Bounds along a uniform stretch of BeH₂⁴⁺ (isosceles triangle with apex angle 90°)

Two electrons move in the continuum around fixed nuclei: Be and H(2) are each a distance R from H(1), at an angle of 90°. In atomic units Ĥ = h₁ + h₂ + 1/r₁₂ + 7.8284…/R, with h = −∇²/2 − 4/r_Be − 1/r_H(1) − 1/r_H(2), and the last term of Ĥ is the Coulomb energy among the centres. The point group is Cs, with Be at (0.37, 0, 0)R, H(1) at (−0.52, −0.45, 0)R and H(2) at (−0.97, 0.45, 0)R. Enclose the lowest singlet and triplet at R = 0.8, 1.25 and 2, and the two-electron levels between those sizes.

Bounds are rounded outwards (lower ones down, upper ones up), with a²L rounded down and the tangents' coefficients up. Gaps come from the printed numbers.

Certified lower bounds on the lowest few levels of h are:

R | 1a′ | 2a′ | 3a′ | 1a″
0.8 | −10.172 | −4.762 | −3.784 | −3.608
1.25 | −9.376 | −4.101 | −3.328 | −3.206
2 | −8.888 | −3.283 | −2.853 | −2.816

The electrons' repulsion is positive, so filling those levels gives a lower bound, called bare. Bazley's bound restores part of the repulsion, by the Cauchy–Schwarz inequality 1/r₁₂ ≥ (Q r₁₂ Q)⁻¹ on a set Q of orbital pairs. Correlated Gaussians give the upper bound. If that lies below Bazley's bound ρ on the next level of the same symmetry (or a later one, if several are treated together), their residual, weighted by the inverse kinetic energy, gives a third lower bound (Temple and Lehmann). The lowest singlet has no node and so is totally symmetric, while for other spins the lower bounds are taken over every symmetry and Gaussians are tried in the likeliest. The leading configurations' weights are uncertified. These first tables omit the Coulomb energy among the centres, and give in brackets the gap to the upper bound as a share of the trial function's mean electron repulsion W.

R | lowest singlet found | W | bare | Bazley | ρ | best enclosure
0.8 | ¹A′ (1a′)² 98% | 2.175 | −20.344 | −18.157 (6.6%) | −13.757 | [−18.0137272, −18.0137114] (0.00073%)
1.25 | ¹A′ (1a′)² 98% | 2.180 | −18.752 | −16.571 (7.3%) | −12.572 | [−16.4111288, −16.4110963] (0.0015%)
2 | ¹A′ (1a′)² 98% | 2.189 | −17.776 | −15.582 (9.9%) | −11.446 | [−15.3661690, −15.3661584] (0.00048%)

R | lowest triplet found | W | bare | Bazley | ρ | best enclosure
0.8 | ³A′ 1a′ 2a′ 98% | 0.950 | −14.934 | −13.956 (1.1%) | −12.995 | [−13.946316, −13.945767] (0.058%)
1.25 | ³A′ 1a′ 2a′ 98% | 0.774 | −13.477 | −12.669 (1.1%) | −11.86 | [−12.660787, −12.660323] (0.060%)
2 | ³A′ 1a′ 2a′ 94%, 1a′ 5a′ 4% | 0.622 | −12.171 | −11.493 (6.5%) | −10.959 | [−11.453151, −11.452509] (0.10%)

R | triplet − singlet with Bazley's bounds | with the best
0.8 | [4.0577114, 4.211233] | [4.0673954, 4.0679602]
1.25 | [3.7420963, 3.910677] | [3.7503093, 3.7508058]
2 | [3.8731584, 4.129491] | [3.9130074, 3.9136600]

Scaling lengths by R turns R²Ĥ into a kinetic energy plus R times a fixed potential, so for the total energy R²E is concave. At each size a, adding the centres' unrounded energy gives totals L ≤ E ≤ U. Chords of a²L bound R²E from below, and the trial function, of kinetic energy T, gives the tangent a²T + a(U − T)R from above. U is raised by 0.0001, which covers the rounding of T for R ≥ a/2.

a | singlet [L, U] | T | a²L | tangent | halfway to the next size
0.8 | [−8.2282, −8.2280] | 13.5817 | −5.2661 | 8.6923 − 17.4477R | E(1.025) ∈ [−10.1, −8.7]
1.25 | [−10.1484, −10.1482] | 13.5879 | −15.8569 | 21.2311 − 29.6701R | E(1.625) ∈ [−11.7, −10.2]
2 | [−11.4520, −11.4518] | 13.6444 | −45.8080 | 54.5776 − 50.1924R | —

a | triplet [L, U] | T | a²L | tangent | halfway to the next size
0.8 | [−4.1608, −4.1601] | 11.0164 | −2.6630 | 7.0505 − 12.1412R | E(1.025) ∈ [−6.03, −5.15]
1.25 | [−6.3981, −6.3974] | 9.8782 | −9.9971 | 15.4347 − 20.3445R | E(1.625) ∈ [−7.61, −6.68]
2 | [−7.5390, −7.5381] | 9.1411 | −30.1560 | 36.5644 − 33.3584R | —